A moment bootstrap for the Kondo lattice model on a two-dimensional net with four-rings, hexagons and three sites per cell at n = 1

Spin-½ electrons move on an infinite two-dimensional lattice with sites A, B and C in each cell. Each site i also has a localized spin ½, labelled i′. Each cell's bonds, with the far end's cell offset in brackets, are of four types:
  α: A–B, A–B(1,1)
  β: A–C
  γ: A–A(1,0)
  δ: C–C(1,0)
Coordination numbers are 5 for A, 2 for B, and 3 for C.

  H = −Σ_bonds t T_ij + Σ_sites J_K S_i·S_i′,

with T_ij = Σ_σ (c†_iσ c_jσ + h.c.), q_i = n_i − 1 and S_i the spin at i. Here t = 1 and J_K = 6. There is n = 1 electron per site, and e is the ground-state energy per site. Which families of operators raise the lower bound on e most?

Bounds on e are rounded outwards (lower ones down, upper ones up). Gaps and percentages come from the rounded bounds.

For any operators O_a, the matrix ⟨O_a† O_b⟩ is positive semidefinite. The expectation values (moments) of a ground state averaged over the symmetries of H, particle–hole included, obey this. So the least energy of all symmetric moments that do, and that have the given density, is a lower bound, which a sum of squares certifies. Sites are named by position, so B10 is site B of cell (1,0). The equations of motion
  [c↑(A10), H] = −[c↑(A00) + c↑(B10) + c↑(C10) + c↑(A20) + c↑(B21)] + 3(S(A10′)·σ c(A10))↑,
  [c↑(B11), H] = −[c↑(A00) + c↑(A11)] + 3(S(B11′)·σ c(B11))↑,
  [c↑(C10), H] = −[c↑(C00) + c↑(A10) + c↑(C20)] + 3(S(C10′)·σ c(C10))↑
suggest which O to try, with σ the Pauli matrices.

Positive density matrices on single bonds, kept throughout, give e ≥ −5.20176. At that optimum the amplitudes g = ⟨c†_i↑ c_j↑⟩ around the unprimed orbital of site A have Σg² = 5 × 0.2286² ≈ 0.261, above Pauli's limit ⟨n↑⟩(1 − ⟨n↑⟩) = 0.500 × 0.500 ≈ 0.250. Operators are taken from windows: those of radius 0 and 1, counted in bonds, around the sites A00 B00 C00 A10 C10 hold 5 and 13 sites. Taking as O every c_i and c†_i in the largest window gives −5.20099. That optimum has Σg² = 5 × 0.2206² ≈ 0.243. The orbital is empty, spin up, spin down or doubly occupied with probabilities 0.069, 0.431, 0.431 and 0.069, for which Cauchy–Schwarz allows 0.431(√0.069 + √0.069)² ≈ 0.119, so no state has these moments. Adding b_iσ = (2n_i,−σ − 1)c_iσ and S_i′ c_i gives −4.74212.

Upper bounds come from trial states. Uncorrelated sites, filled at random so as to minimize just the on-site terms, have energy −4.5. A Fermi sea among frozen local spins (hardly any net spin) gives e ≤ −2.25286. Separate strips holding 4/5 of the bonds, in matrix-product states of bond dimension 120, give e ≤ −4.64889. A gap is the distance from a lower bound to −4.64889, relative to the energy −4.5 + 4.64889 = 0.14889 gained over the uncorrelated sites.

Each round now tries every remaining family and keeps the best. One-site operators fill the window of radius 1, and the others that of radius 0, which has 5 bonds. Here a pair i, j is a bond; a triple i, j, k is any three connected sites; l is two bonds from i. Adjoints and all spin components are included, and an index may be primed. A ground state also has ⟨[H, O]⟩ = 0, which is tried for number-conserving O of low degree whose equation needs no new moments. Trials above a size limit were skipped. Each entry is the rise of the rounded lower bound, in percent of the distance 0.09323 from −4.74212 to the upper bound, and 0 stands for anything under 0.05.
family | new moments at first | round 1 | round 2 | round 3 | round 4
{n_i, n_i², S_i S_i′, S_i, c†_i c_j} | 340 | 0.7 | 0.3 | 0.6 | 0.6
{c_i c_i, c_i c_j} | 39 | 0.7 | 0 | 0 | 0
q_i c_j | 95 | 2.6 | 0.2 | 0.1 | 0.4
S_i c_j | 320 | 24.6 | 6.3 | kept | kept
c†_i c_j c_j | 91 | 2.6 | 0.3 | 0.1 | 0.7
S_i S_j | 202 | 0 | 0 | 0 | 0
S_i b_j | 320 | 26.1 | kept | kept | kept
c†_i c_j c_k | 473 | 0 | 0 | not tried | not tried
q_i q_j c_k | 337 | 0 | 0 | 0 | 0
c_i c_j c_k | 57 | 0 | 0 | 0 | 0
S_i c_l | 362 | 0.2 | 0.8 | 0.8 | 0.9
⟨[H, O]⟩ = 0 | 0 | 0.1 | 0 | 1.0 | kept
Once S_i c_j is in, the gain from ⟨[H, O]⟩ = 0 grows from 0% to 1.0%. Once ⟨[H, O]⟩ = 0 is in, the gain from c†_i c_j c_j grows from 0.1% to 0.7%. Most of what S_i c_j offered in round 1 is also supplied by S_i b_j. Most of what q_i c_j offered in round 1 is also supplied by S_i b_j.

In the ladder each row adds to those above it. The last columns are some uncertified means at one optimum. Sums and limits use their unrounded values.
added | moments | largest matrix | seconds for this solve alone | lower bound | gap | S_i·S_i′ on B | T_ij on α | T_ij on β | T_ij on γ | T_ij on δ | Σg² | its Cauchy–Schwarz limit
bonds only | 110 | 10 | <0.1 | −5.20176 | 371% | −0.613 | 0.914 | 0.914 | 0.914 | 0.914 | 0.261 | 0.125
c_i | 121 | 13 | <0.1 | −5.20099 | 371% | −0.622 | 0.883 | 0.883 | 0.883 | 0.883 | 0.243 | 0.119
{b_i, S_i′ c_i} | 209 | 39 | <0.1 | −4.74212 | 63% | −0.726 | 0.289 | 0.277 | 0.281 | 0.288 | 0.025 | 0.048
S_i b_j | 529 | 59 | 0.3 | −4.71778 | 46% | −0.726 | 0.272 | 0.249 | 0.276 | 0.272 | 0.023 | 0.057
S_i c_j | 925 | 79 | 0.7 | −4.71189 | 42% | −0.727 | 0.266 | 0.235 | 0.267 | 0.265 | 0.021 | 0.056
⟨[H, O]⟩ = 0 | 925 | 79 | 0.8 | −4.71096 | 42% | −0.730 | 0.248 | 0.234 | 0.260 | 0.248 | 0.020 | 0.052
S_i c_l | 1432 | 95 | 2 | −4.71013 | 41% | −0.730 | 0.247 | 0.230 | 0.257 | 0.246 | 0.019 | 0.052

From the bound −4.71013 after round 4, leaving out {b_i, S_i′ c_i} costs 0.24395; c_i costs 0.13060; S_i c_j costs 0.00685; S_i b_j costs 0.00609; ⟨[H, O]⟩ = 0 costs 0.00098; S_i c_l costs 0.00083.

The gap 0.06124 of the best bound splits among the terms of H by the difference of their uncertified means:
term | coefficient per site | mean in the bound | in the best trial state | part of the gap
S_i·S_i′ on A | 2 | −0.6997 | −0.7127 | −0.026
S_i·S_i′ on B | 2 | −0.7302 | −0.7404 | −0.020
S_i·S_i′ on C | 2 | −0.7208 | −0.7220 | −0.002
T_ij on α bonds | −2/3 | 0.2470 | 0.1134 | 0.089
T_ij on β bonds | −1/3 | 0.2295 | 0.2222 | 0.002
T_ij on γ bonds | −1/3 | 0.2573 | 0.2230 | 0.011
T_ij on δ bonds | −1/3 | 0.2456 | 0.2245 | 0.007

Result: −4.71013 ≤ e ≤ −4.64889, a gap of 41%.